A sum of squares for a multi-spin Ising model in a transverse field on an infinite decorated chain of four sites per cell

Each site has a spin ½ with Pauli matrices X, Y, Z, and a string is a product of these. H is the sum of h over all shifts of the site numbers by multiples of 4. Enclose the ground-state energy per cell, e₀, for
  (a) h = −3Z₁Z₂Z₅Z₆ − 3Z₁Z₃Z₅Z₈ − 2X₁ − 4X₂ − 4X₃ − 3X₄
  (b) h = Z₁Z₂Z₅Z₆ + Z₁Z₃Z₅Z₈ − 2X₁ − 2X₂ − 2X₃ − 2X₄
  (c) h = −2Z₁Z₂Z₅Z₆ − 2Z₁Z₃Z₅Z₈ − 5X₁ − 4X₂ − 5X₃ − 5X₄

(a) Giving each term its own lowest eigenvalue, e₀ ≥ −19. The aim is to write the energy as a constant plus squares A†A, whose means cannot be negative. H is unchanged by shifts. Average the ground state over them, and write ≃ between operators that then have equal means. In A†A, two strings with real coefficients leave a cross term only if they commute, and a relative factor i reverses that. Take
  A₁ = 6X₆ − 5X₉ + 4iZ₁Z₂Z₅Y₆
    A₁†A₁ = 77 − 60X₆X₉ − 48Z₁Z₂Z₅Z₆ ≃ 77 − 60X₂X₅ − 48Z₁Z₂Z₅Z₆
  A₂ = 3 − Z₁Z₂Z₅Z₆ − 2X₂ − X₅
    A₂² = 15 − 6Z₁Z₂Z₅Z₆ − 12X₂ − 6X₅ + 4X₂X₅ ≃ 15 − 6Z₁Z₂Z₅Z₆ − 12X₂ − 6X₁ + 4X₂X₅
  A₃ = 8 − 3Z₁Z₃Z₅Z₈ − 4X₃ − 3X₈
    A₃² = 98 − 48Z₁Z₃Z₅Z₈ − 64X₃ − 48X₈ + 24X₃X₈ ≃ 98 − 48Z₁Z₃Z₅Z₈ − 64X₃ − 48X₄ + 24X₃X₈
Let W = A₁†A₁ + 16A₂² + 3A₃², and compare it with the energy term by term:
operator | coefficient in W | in 48h
Z₁Z₂Z₅Z₆ | −48 + 16·(−6) = −144 | −144
Z₁Z₃Z₅Z₈ | 3·(−48) = −144 | −144
X₁ | 16·(−6) = −96 | −96
X₂ | 16·(−12) = −192 | −192
X₃ | 3·(−64) = −192 | −192
X₄ | 3·(−48) = −144 | −144
X₂X₅ | −60 + 16·4 = 4 | 0
X₃X₈ | 3·24 = 72 | 0
1 | 77 + 16·15 + 3·98 = 611 | 0
So 48h ≃ W − 611 − 4X₂X₅ − 72X₃X₈. As ⟨W⟩ ≥ 0 and no string's mean exceeds 1 in size, e₀ ≥ (−611 − 4 − 72)/48 = −229/16 = −14.3125.

For an upper bound, start from the state with X₁ = X₂ = X₃ = X₄ = 1, repeated every four sites. With c = cos θ and s = sin θ, U = exp(iθG/2) has U†PU = cP + i·sPG if P anticommutes with G. Apply U, with all its repeats, for
  G = Z₁Z₃Z₅Y₈, c₁ = 24/25, s₁ = 7/25
Only products of the fixed strings have nonzero means in the starting state, so ⟨Z₁Z₂Z₅Z₆⟩ = 0, ⟨Z₁Z₃Z₅Z₈⟩ = s₁ = 7/25, ⟨X₁⟩ = c₁² = 576/625, ⟨X₂⟩ = 1, ⟨X₃⟩ = ⟨X₄⟩ = c₁ = 24/25. This gives ⟨h⟩ = −3·(7/25) − 2·(576/625) − 4 − 4·(24/25) − 3·(24/25) = −13.4032.

Hence −14.3125 ≤ e₀ ≤ −13.4032, a gap of 6.8% of the trial energy's depth below the spectrum's mean (at 0). A ring of 12 sites gives −13.887 (uncertified). Of the unrounded lower bound's slack in that ring, in shares rounded to add up, the squares in turn hold 50%, 31%, 16%, and the leftover terms 3%.

(b) Term by term, e₀ ≥ −10. Average as before. Take
  A₁ = 4 + Z₁Z₂Z₅Z₆ − 2X₁ − 2X₂
    A₁² = 25 + 8Z₁Z₂Z₅Z₆ − 16X₁ − 16X₂ + 8X₁X₂
  A₂ = 4 + Z₁Z₃Z₅Z₈ − 2X₃ − 2X₈
    A₂² = 25 + 8Z₁Z₃Z₅Z₈ − 16X₃ − 16X₈ + 8X₃X₈ ≃ 25 + 8Z₁Z₃Z₅Z₈ − 16X₃ − 16X₄ + 8X₃X₈
Let W = A₁² + A₂²:
operator | in W | in 8h
Z₁Z₂Z₅Z₆ | 8 | 8
Z₁Z₃Z₅Z₈ | 8 | 8
X₁ | −16 | −16
X₂ | −16 | −16
X₃ | −16 | −16
X₄ | −16 | −16
X₁X₂ | 8 | 0
X₃X₈ | 8 | 0
1 | 25 + 25 = 50 | 0
So 8h ≃ W − 50 − 8X₁X₂ − 8X₃X₈. Thus e₀ ≥ (−50 − 8 − 8)/8 = −33/4 = −8.25.

For an upper bound, take the state with X₁ = X₂ = X₃ = X₄ = 1, repeated every four sites. Only products of the fixed strings have nonzero means, so ⟨Z₁Z₂Z₅Z₆⟩ = ⟨Z₁Z₃Z₅Z₈⟩ = 0. This gives ⟨h⟩ = −2 − 2 − 2 − 2 = −8.

Hence −8.25 ≤ e₀ ≤ −8, a gap of 3.1% of the trial energy's depth below the spectrum's mean (at 0). A ring of 12 sites gives −8.118. The squares hold 64%, 24%, and the leftover terms 12%.

(c) Term by term, e₀ ≥ −23. Average as before. Take
  A₁ = 2 − 10Z₁Z₂Z₅Z₆ + 5iY₁Z₂Z₅Z₆ + 4iZ₁Z₂Z₅Y₆
    A₁†A₁ = 145 − 40Z₁Z₂Z₅Z₆ − 100X₁ − 80X₆ + 40X₁X₆ ≃ 145 − 40Z₁Z₂Z₅Z₆ − 100X₁ − 80X₂ + 40X₁X₆
  A₂ = 10 − 2Z₁Z₃Z₅Z₈ − 5X₃ − 5X₈
    A₂² = 154 − 40Z₁Z₃Z₅Z₈ − 100X₃ − 100X₈ + 50X₃X₈ ≃ 154 − 40Z₁Z₃Z₅Z₈ − 100X₃ − 100X₄ + 50X₃X₈
Let W = A₁†A₁ + A₂²:
operator | in W | in 20h
Z₁Z₂Z₅Z₆ | −40 | −40
Z₁Z₃Z₅Z₈ | −40 | −40
X₁ | −100 | −100
X₂ | −80 | −80
X₃ | −100 | −100
X₄ | −100 | −100
X₁X₆ | 40 | 0
X₃X₈ | 50 | 0
1 | 145 + 154 = 299 | 0
So 20h ≃ W − 299 − 40X₁X₆ − 50X₃X₈. Thus e₀ ≥ (−299 − 40 − 50)/20 = −19.45.

For an upper bound, take the state with X₁ = X₂ = X₃ = X₄ = 1, repeated every four sites. Then ⟨Z₁Z₂Z₅Z₆⟩ = ⟨Z₁Z₃Z₅Z₈⟩ = 0. This gives ⟨h⟩ = −5 − 4 − 5 − 5 = −19.

Hence −19.45 ≤ e₀ ≤ −19, a gap of 2.4% of the trial energy's depth below the spectrum's mean (at 0). A ring of 12 sites gives −19.225. The squares hold 56%, 22%, and the leftover terms 22%.